Magnetization steps of spins 3/2 on a 13-site fragment of the kagome lattice

All 13 sites have spin s = 3/2. H = Σ J Sᵢ·Sⱼ over 16 bonds:
J = 1 on 1–4, 2–3, 2–5, 3–5, 4–6, 5–7, 5–8, 6–7, 6–9, 7–8, 7–9, 8–10, 9–11, 9–12, 10–13, 11–12
Bound the lowest energy E(S) of each total spin. With M the total Sᶻ, which M are provably the ground state's in H − hM?

Bounds on E(S) are rounded outwards (lower ones down, upper ones up), and the largest ε is rounded up. Gaps, steps and percentages come from the printed numbers.

The polarized state has E(39/2) = 16×2.25 = 36. A magnon Σ uᵢS⁻ᵢ lowers this by ε if εuᵢ = Σⱼ J sⱼ(uᵢ − uⱼ). Here Σⱼ J sⱼ is 1.5 on {1,13}, 3 on {2,3,4,10,11,12}, 6 on {5,7,9} and 4.5 on {6,8}, which leads to ε(ε − 9/2)²(ε⁵ − (33/2)ε⁴ + 90ε³ − (1485/8)ε² + (243/2)ε − 729/32)(ε⁵ − (45/2)ε⁴ + 180ε³ − (4887/8)ε² + (6561/8)ε − 9477/32) = 0. The largest ε is just under 8.4971. With each spin split into 2s spins 1/2, magnons are bosons whose hard cores and SᶻSᶻ repulsion (J > 0) only raise the energy, so E(39/2 − k) ≥ 36 − 8.4971k, and ε is the saturation field.

For S = 23/2, split H − 4M into solvable pieces, whose minima add up to a lower bound. S(A) sums the spins on the sites A, and a ⊗ b → c gives the sizes of two spins and of their sum. M′ is a piece's own M:
  0.5 S₁·S₄ − 1.5M′ is least at 3/2 ⊗ 3/2 → 2: 0.5×(−0.75) − 1.5×2 = −3.375; likewise S₁₀·S₁₃
  0.5 S₄·S₆ − M′ is least at 3/2 ⊗ 3/2 → 1: 0.5×(−2.75) − 1×1 = −2.375; likewise S₈·S₁₀
  0.5 S₄·S(1,6) − 1.5M′ is least at 3/2 ⊗ 3 → 5/2: 0.5×(−3.5) − 1.5×(5/2) = −5.5; likewise S₁₀·S(8,13)
  0.5 S(2,3,5)² − 2.5M′ is least at spin 3/2: 0.5×3.75 − 2.5×(3/2) = −1.875; likewise S(9,11,12)²
  0.5 S(5,7,8)² − 1.5M′ is least at spin 1/2: 0.5×0.75 − 1.5×(1/2) = −0.375; likewise S(6,7,9)²
Bonds in several pieces get their full J: 2×0.5 = 1 on 1–4, 4–6 (and bonds equivalent by symmetry). The pieces' fields total 2×1.5 = 3 on 1, 7, 13; 2.5 on 2, 3, 11, 12; 2×1.5 + 1 = 4 on 4, 6, 8, 10; 2.5 + 1.5 = 4 on 5, 9. The field missing on single spins costs at most 3×1×(3/2) + 4×1.5×(3/2) = 13.5. Subtract the squares' s(s+1) terms, 22.5. The sum is −2×3.375 − 2×2.375 − 2×5.5 − 2×1.875 − 2×0.375 − 13.5 − 22.5 = −63, so at M = S, E(S) ≥ −63 + 4S.

A moment bound minimizes ⟨H⟩ requiring only ⟨O†O⟩ ≥ 0 for spin polynomials O of a given degree (at degree 3, scalars and vectors on connected sites), and that S² acts as S(S+1) in the moments used. From degree 2 it also uses two facts about a sector's lowest state: ⟨[H, Sᵢ·Sⱼ×Sₖ]⟩ = 0, and ⟨[O, [H, O]]⟩ ≥ 0 for O = Σ c Sᵢ·Sⱼ. At S = 23/2 the sizes are 31 (<0.1 s), 934 (1 s) and 2046 (5 s) moments. Certified bounds on E(S), with the pieces retuned for each S:
S | multiplets | magnons ≥ | pieces ≥ | degree 1 ≥ | degree 2 ≥ | degree 3 ≥ | trial ≤
37/2 | 12 | 27.502 | 27.000 | 8.302 | 27.405 | 27.502 | 27.503
35/2 | 78 | 19.005 | 18.333 | 2.094 | 19.765 | 19.959 | 19.972
33/2 | 364 | 10.508 | 11.000 | −3.656 | 12.918 | 13.173 | 13.226
31/2 | 1352 | 2.011 | 4.387 | −8.954 | 6.687 | 6.958 | 7.019
29/2 | 4212 | −6.486 | −1.597 | −13.800 | 0.984 | 1.252 | 1.441
27/2 | 11,362 | −14.983 | −7.500 | −18.185 | −4.222 | −3.938 | −3.868
25/2 | 27,092 | −23.480 | −12.500 | −22.095 | −8.930 | −8.605 | −8.327
23/2 | 57,915 | −31.977 | −17.000 | −25.510 | −13.131 | −12.845 | −12.764
21/2 | 112,112 | −40.474 | −21.000 | −28.410 | −16.840 | −16.561 | −16.250
19/2 | 197,912 | −48.971 | −25.000 | −30.763 | −20.062 | −19.786 | −19.688
17/2 | 320,112 | −57.469 | −27.500 | −32.622 | −22.789 | −22.514 | −22.233
15/2 | 475,696 | −65.966 | −30.000 | −34.187 | −25.020 | −24.722 | −24.620
13/2 | 649,936 | −74.463 | −31.500 | −35.458 | −26.843 | −26.518 | −26.118
11/2 | 815,112 | −82.960 | −33.000 | −36.427 | −28.320 | −27.983 | −27.618
9/2 | 933,712 | −91.457 | −33.000 | −37.089 | −29.466 | −29.127 | −28.978
7/2 | 966,602 | −99.954 | −33.000 | −37.441 | −30.292 | −29.956 | −29.535
5/2 | 884,520 | −108.451 | −33.000 | −37.501 | −30.804 | −30.467 | −30.019
3/2 | 679,172 | −116.948 | −33.000 | −37.501 | −30.989 | −30.663 | −30.323
1/2 | 369,512 | −125.445 | −33.000 | −37.501 | −30.934 | −30.625 | −30.352

Relative to the spectrum's width, about 36 + 30.352 = 66.352, the worst gaps to the trial energies are 143% for magnons (at S = 1/2), 8.1% for pieces (at S = 11/2), 29% for degree 1 (at S = 37/2), 1.2% for degree 2 (at S = 5/2) and 0.68% for degree 3 (at S = 5/2).

M = S is lowest wherever its trial energy − hS is below the lower bound − hS′ of every other spin S′. That proves these steps below saturation:
  M = 9/2 between h = −28.978 + 29.956 = 0.978 and −27.983 + 28.978 = 0.995
  M = 15/2 between h = −24.62 + 26.518 = 1.898 and −22.514 + 24.62 = 2.106
  M = 19/2 between h = −19.688 + 22.514 = 2.826 and −16.561 + 19.688 = 3.127
  M = 23/2 between h = −12.764 + 16.561 = 3.797 and −8.605 + 12.764 = 4.159
  M = 27/2 between h = −3.868 + 8.605 = 4.737 and 1.252 + 3.868 = 5.12
  M = 29/2 between h = 1.441 + 3.938 = 5.379 and 6.958 − 1.441 = 5.517
  M = 31/2 between h = 7.019 − 1.252 = 5.767 and 13.173 − 7.019 = 6.154
  M = 33/2 between h = 13.226 − 6.958 = 6.268 and 19.959 − 13.226 = 6.733
  M = 35/2 between h = 19.972 − 13.173 = 6.799 and 27.502 − 19.972 = 7.53
  M = 37/2 between h = 27.503 − 19.959 = 7.544 and 36 − 27.503 = 8.497
The widest of these, at 37/39 of the full M, spans 11% of the saturation field. The table leaves M = 1/2, 3/2, 5/2, 7/2, 11/2, 13/2, 17/2, 21/2 and 25/2 undecided.